Two qubits with XY exchange, and two modes with transverse coupling

With Pauli matrices X, Y, Z and untruncated oscillators a and b, in units of a's quantum,
H = 0.5(Z₁ + Z₂) + X₁X₂ + Y₁Y₂ + a†a + 2b†b + 0.5X₁(a + a†) + 0.4(X₁ − X₂)(b + b†).
Bound the ground energy E from below, by sums of squares and by constraints on the ground state's moments.

Bounds are rounded outwards (lower ones down, upper ones up). Gaps and percentages come from the printed numbers, unless stated otherwise.

H is real and commutes with Z₁Z₂(−1)^(a†a + b†b). A Ritz state with up to 8 quanta gives E ≤ −2.28972689, which is S ≈ 0.290 below the uncoupled level at −2.000. Dropping the squares A†A with A = 0.5X₁ + a and 2A†A with A = 0.2(X₁ − X₂) + b leaves −0.41 + 0.5(Z₁ + Z₂) + 1.16X₁X₂ + Y₁Y₂, so E ≥ −2.5700, a gap of 0.97 S.

Any other squares A†A may be dropped too, if what remains acts on the qubits alone. Letting A combine a, a†, b, b† and qubit operators of the same symmetry gives −2.3164, closing 90% of that gap. Further terms in A, the best pair first, with the runners-up in brackets:
Z₁Z₂b and Z₁Z₂b†: −2.2989, 97% closed (in their place, the pair with Y₁Y₂b would reach about −2.3000 and that with Z₁Z₂a −2.3005).
Z₁Z₂a and Z₁Z₂a†: −2.2922, 99% closed (in their place, the pair with Y₁Y₂a would reach about −2.2924 and that with Z₁a −2.2981).

Pruned and rounded, such a certificate is H = R + Σ Qᵢⱼvᵢ†vⱼ, with Q positive semidefinite and given by its lower triangle:
v = (X₁, iY₁, Z₁X₂, iZ₁Y₂, a, a†, b, b†, Z₁Z₂b, Z₁Z₂b†),
Q = [0.666; −0.242, 0.49; −0.212, 0.487, 0.498; 0.513, −0.23, −0.242, 0.537; 0.371, −0.032, 0.035, 0.132, 0.947; 0.129, −0.032, −0.035, 0.132, 0, 0.053; 0.331, −0.027, 0.028, 0.067, −0.022, −0.018, 1.115; 0.069, −0.027, −0.028, 0.067, 0.018, 0.022, −0.004, 0.012; −0.093, −0.026, 0.029, −0.304, 0.036, −0.002, 0.015, −0.01, 0.845; −0.093, 0.026, 0.029, −0.096, 0.002, −0.036, 0.01, −0.015, 0.004, 0.028].
Expanding reproduces H's terms with oscillators, for example:
X₁a: 0.371 + 0.129 = 0.5
X₁b: 0.331 + 0.069 = 0.4
X₂b: −0.304 − 0.096 = −0.4
a†a: 0.947 + 0.053 = 1
b†b: 1.115 + 0.012 + 0.845 + 0.028 = 2
iY₁a: 0.032 − 0.032 = 0
iY₁b: 0.027 − 0.027 = 0
iY₂b: −0.029 + 0.029 = 0
Z₁X₂a: 0.035 − 0.035 = 0
iZ₁Y₂a: −0.132 + 0.132 = 0
What remains is R = −2.284 + 0.016(Z₁ + Z₂) + 0.026(X₁X₂ − Y₁Y₂) + 0.03Z₁Z₂, whose lowest eigenvalue gives E ≥ −2.316. This short version closes 91% of the first gap.

Allowing every A that is linear in the oscillators is the same as minimizing ⟨H⟩ over moments of degree 2 with all ⟨A†A⟩ ≥ 0, and gives −2.2919. An eigenstate also has ⟨[H, O]⟩ = 0, which that optimum violates. Of the most violated cases, these four gain most, with shares from unrounded bounds:
[H, X₂a] = −0.5X₁X₂ − X₂a + iY₂a − 2iY₁Z₂a has the mean −0.013. Imposed alone, it closes 3.5% of what is left.
[H, Z₁X₂a] = −0.5iY₁X₂ − 2iY₁a − Z₁X₂a + iZ₁Y₂a − i(Y₁X₂a² + Y₁X₂a†a) − 0.8i(Y₁X₂ab + Y₁X₂b†a) has the mean 0.014. Imposed alone, it closes 2.8% of what is left.
[H, X₂b] = 0.4 − 0.4X₁X₂ − 2X₂b + iY₂b − 2iY₁Z₂b has the mean −0.014. Imposed alone, it closes 2.7% of what is left.
[H, iY₂a] = −0.5iX₁Y₂ + X₂a − iY₂a − 2X₁Z₂a + 0.8(Z₂ab + Z₂b†a) has the mean 0.015. Imposed alone, it closes 2.5% of what is left.
A ground state has ⟨O†[H, O]⟩ ≥ 0 as well, since O cannot lower its energy. The cases that limit the fourth moments are
O = a²: ⟨X₁a†²a + 2a†²a²⟩ ≤ 0.
O = ab: ⟨0.4(X₁a†b†a − X₂a†b†a) + 0.5X₁a†b†b + 3a†b†ab⟩ ≤ 0.
O = b²: ⟨0.8(X₁b†²b − X₂b†²b) + 4b†²b²⟩ ≤ 0.

In the table O runs over the products whose commutator fits the degree, and ⟨Oᵢ†[H, Oⱼ]⟩ is a positive matrix.
constraints | moments | lower bound | gap/S | time
degree 2: squares | 65 | −2.2919 | 0.0075 | 20 ms
and [H, O] | 65 | −2.289825 | 3.4e-4 | 30 ms
and O†[H, O] | 65 | −2.289786 | 2.0e-4 | 70 ms
degree 4: squares alone | 291 | −2.2919 | 0.0075 | 0.2 s
and O†[H, O] for O = a², ab, b² | 291 | −2.2897342 | 2.5e-5 | 0.2 s
and [H, O] | 291 | −2.28972712 | 7.9e-7 | 0.4 s
and O†[H, O] | 291 | −2.28972702* | 4.5e-7 | 1 s
*Proved, but the solver was too inaccurate to tell whether these constraints give more.
Squares of degree 4 alone gain nothing, as their quartic terms cannot cancel. The solver's residuals are bounded with the ground state's ‖aᵏψ‖ ≤ 0.5ᵏ and ‖bᵏψ‖ ≤ 0.4ᵏ, which follow from taking those powers for O. Maximizing ⟨H⟩ under the last row's constraints gives E ≤ −2.2897267 with no trial state.

With ⟨H⟩ held below the Ritz bound, the sixth row encloses these moments of the equal mixture of ground states:
moment | first row's optimum (uncertified) | proved
⟨Z₁⟩ | −0.031 | [−0.0321, −0.0320]
⟨Z₂⟩ | −0.065 | [−0.0641, −0.0640]
⟨X₁X₂⟩ | −0.987 | [−0.9864, −0.9863]
⟨Y₁Y₂⟩ | −0.821 | [−0.8234, −0.8233]
⟨X₁a⟩ | −0.247 | [−0.2404, −0.2403]
⟨X₁b⟩ | −0.252 | [−0.2474, −0.2473]
⟨X₂b⟩ | 0.251 | [0.2459, 0.2460]
⟨a²⟩ | 0.124 | [0.1201, 0.1202]
⟨a†a⟩ | 0.072 | [0.0679, 0.0680]